A strict-correlation bound on the ground state of three electrons hopping on 8 sites of a face-centred cubic lattice

A finite lattice model has three spin-polarized electrons, at most one per site. With coordinates in units of 1/√2, the sites are A (2,0,0), B (1,0,1), C (0,1,1), D (2,1,1), E (1,2,1), F (3,2,1), G (2,0,2), H (1,1,2). The Coulomb pair energy 60/r is rounded to w = 60, 42, 35, 30, 27 at squared distances r² = 1, 2, 3, 4, 5. With n_i counting the particles on site i, the Hamiltonian is Ĥ = T + W, where W is the total repulsion and T hops with amplitude −t = −20 along the bonds AB, AD, BC, BD, BG, BH, CE, CH, DE, DF, DG, DH, EH, GH. E₀ is its lowest eigenvalue.

Bounds are rounded outwards (lower ones down, upper ones up). Gaps come from the printed numbers.

The pair energies are
   B  C  D  E  F  G  H
A 60 35 60 35 35 42 35
B    60 60 42 30 60 60
C       42 60 27 35 60
D          60 60 60 60
E             42 35 60
F                35 35
G                   60

Upper bounds. Without hopping, a best configuration (list of occupied sites) is ACF, with repulsion 35 + 35 + 27 = 97, so E₀ ≤ 97. A trial vector from diagonalizing 56 states gives E₀ ≤ 13.64, with ⟨n⟩ = A 0.41, B 0.29, C 0.44, D 0.21, E 0.29, F 0.91, G 0.21, H 0.25 (rounding makes them total 3.01). Gaps are relative to the 83.36 that hopping gains.

Lower bounds. For any potential u, Ĥ = (T + Σ u_i n_i) + (W − Σ u_i n_i). The first part describes free fermions, and is at least the sum of its lowest filled levels, which are rounded down here. The second is classical, and is at least its minimum over the 56 configurations.
1. Take u = 0. The filled levels sum to −80.74 − 21.66 − 10.27 = −112.67. The classical minimum is 97, at ACF (tied with CFG). So E₀ ≥ −15.67 (gap 35%).
2. Take the mean field of the trial occupations, Σ_{j≠i} w_ij ⟨n_j⟩, rounded and shifted: u = (29, 55, 29, 84, 50, 0, 44, 57). The filled levels sum to −28.61 − 2.35 + 18.86 = −12.10. The classical minimum is 162 − 189 = −27, at BDE. So E₀ ≥ −39.10 (gap 63%).
3. Maximize over u, which is Kohn–Sham theory with the strictly correlated functional, and round: u = (8, 18, 8, 40, 15, 0, 8, 16). The filled levels sum to −62.61 − 10.24 − 2.88 = −75.73. The classical minimum is 137 − 56 = 81, at ACD (tied with ACF, AEG, AFH, BEF, CDF, CDG and CFG). So E₀ ≥ 5.27 (gap 10%).

Before u is rounded, mixtures of the free ground states and of the classical minima share one density, A 0.35, B 0.30, C 0.39, D 0.23, E 0.33, F 0.87, G 0.24, H 0.27 (uncertified; rounding makes them total 2.98). The determinant of the filled levels is itself a trial state, with energy at most 14.8. The gap of 8.37 has two sources: the trial vector lies 0.96 above step 3's sum of levels and 7.41 above its classical minimum. Eight of the vector's likeliest configurations are
configuration | repulsion W | Σu | W − Σu above its minimum | probability
ACF | 35 + 35 + 27 = 97 | 16 | 0 | 0.123
AFH | 35 + 35 + 35 = 105 | 24 | 0 | 0.106
BCF | 60 + 30 + 27 = 117 | 26 | 10 | 0.100
CFG | 27 + 35 + 35 = 97 | 16 | 0 | 0.088
BEF | 42 + 30 + 42 = 114 | 33 | 0 | 0.082
AEF | 35 + 35 + 42 = 112 | 23 | 8 | 0.074
CDF | 42 + 27 + 60 = 129 | 48 | 0 | 0.059
EFG | 42 + 35 + 35 = 112 | 23 | 8 | 0.055

Changing the hopping, with u optimized anew and each gap relative to that hopping's gain:
t | E₀ ≥, with u = 0 | E₀ ≥, best u | E₀ ≤ | gap
1 | 91.3 | 96.186 | 96.580 | 94%
3 | 80.1 | 90.34 | 92.99 | 66%
10 | 40.6 | 57.87 | 64.39 | 20%
20 | −15.7 | 5.27 | 13.64 | 10%
30 | −72.0 | −49.14 | −39.81 | 6.8%
100 | −466.3 | −439.22 | −428.34 | 2.1%